Is there a gap in a qutrit chain with the moves 01 ↔ 02 ↔ 20 and 11 ↔ 12?

Each site of an infinite chain has the states |0⟩, |1⟩, |2⟩, and H = Σhᵢ, where hᵢ acts on 2 consecutive sites as 2P₁ + P₂ + (1/2)P₃, with orthogonal projectors on
P₁: 2|01⟩ − |02⟩ + 2|20⟩
P₂: 3|11⟩ − |12⟩
P₃: |22⟩
Bound Δ, the infimum of the positive spectrum over all finite defects and domain walls between zero-energy states.

All bounds are rounded outwards (lower ones down, upper ones up). The percentage width comes from the printed bounds, as does the percentage after “at least”, which is rounded down.

The moves conserve the count N(1) + N(2). Up to period 3, the repeating pattern on which no term acts is 0.

Upper bounds. H maps a finite defect in such patterns only to other shapes and positions of it, and any positive level among these is at least Δ (z is the Bloch phase per step, tried at ±1). A search of hundreds of defects for low levels gave these examples:
- …000 1 000… and …000 2 000… form a closed class, which travels in steps of 1. On it 9H = [[8,−4+8z], [−4+8z⁻¹,10−4z−4z⁻¹]]. At z = 1 there is 1 zero mode, and the next level is 10/9.
- …000 111 000… reaches more than 1000 shapes. Keeping 3, 10, 40, 200, 1000 of them, always adding the narrowest neighbour (widths up to 3, 4, 5, 9, 18), and minimizing ⟨H²⟩/⟨H⟩, which ignores zero modes, gives Δ ≤ 1.13, 0.423, 0.0596, 0.0338, 0.0337, the last at z = −1.

On 3 sites, h₁+h₂ splits the strings on which it acts into connected classes:
001 002 010 020 200: [[8,−4,0,8,0], [−4,2,0,−4,0], [0,0,8,−4,8], [8,−4,−4,10,−4], [0,0,8,−4,8]]/9, eigenvalues 0 (×3), 14/9, 22/9
011 012 021 022 201 202 220: [[161,−27,−40,0,80,0,0], [−27,89,0,−40,0,80,0], [−40,0,20,0,−40,0,0], [0,−40,0,65,0,−40,0], [80,0,−40,0,160,−40,80], [0,80,0,−40,−40,100,−40], [0,0,0,0,80,−40,125]]/90, eigenvalues 0, 0.0419, 0.411, 0.489, 1.71, …
101 102 110 120: [[80,−40,0,80], [−40,20,0,−40], [0,0,81,−27], [80,−40,−27,89]]/90, characteristic polynomial x²(45x² − 135x + 86), eigenvalues 0 (×2), (45 − √305)/30, (45 + √305)/30
111 112 121 122: [[18,−3,−3,0], [−3,10,0,−3], [−3,0,1,0], [0,−3,0,6]]/10, characteristic polynomial 2000x⁴ − 7000x³ + 7100x² − 2100x + 81, eigenvalues 0.0452, 0.427, 1.08, 1.95
211 212: [[9,−3], [−3,1]]/10, eigenvalues 0, 1
221: 1/2
222: 1

Lower bounds. Let εₘ be the least nonzero level of m consecutive terms with open ends. Terms more than 1 apart commute, so their products are ≥ 0, and ‖h‖ ≤ 2. Squaring the block and adding its translates, as Knabe did, then gives Δ ≥ (mεₘ − 2)/(m − 1), which no length below makes positive. More flexibly, a semidefinite program makes Σᵢⱼhᵢhⱼ/(m − |i − j|) − γΣhᵢ/m + Y⊗1 − 1⊗Y ≥ 0 on the block, where Y acts on the excited states of m − 1 terms, within each class of strings that they connect. Over all translates Y cancels and only distant products are missing, so H² ≥ γH and Δ ≥ γ.
m | largest matrix | εₘ ≥ | in the class of | unknowns in Y | γ | seconds
2 | 7 | 0.0419 | 011 | 3 | fails (≈ −1.1) | 0.02
3 | 17 | 0.0379 | 0011 | 40 | fails (≈ −0.024) | 0.04
4 | 49 | 0.0358 | 00111 | 358 | 0.0259 | 0.2
5 | 129 | 0.0347 | 000111 | 3047 | 0.0299 | 8

What mattered at m = 4. Each version of that inequality is limited by a worst block state (uncertified), whose products at distance 0, 1, … add up to about the best γ, in units of its energy. With Y = 0 it has 19, 36, 32, 13% of its energy on successive terms, whereas Y forces equal shares.
version | % of its energy in the leading parts of h | products by distance | γ
Y = 0 | P₁: 55, P₂: 26, P₃: 19 | 1.456, −1.844, 0.0003, ≈0 | none
no products beyond distance 1 | P₁: 39, P₃: 35, P₂: 26 | 1.218, −1.311 | none
full | P₃: 54, P₁: 33, P₂: 13 | 1.0666, −1.0781, 0.0369, 0.0006 | 0.0259

So 0.0299 ≤ Δ ≤ 0.0337, a width of 11% of the upper bound. The level ε₅ exceeds Δ by at least 2.9%.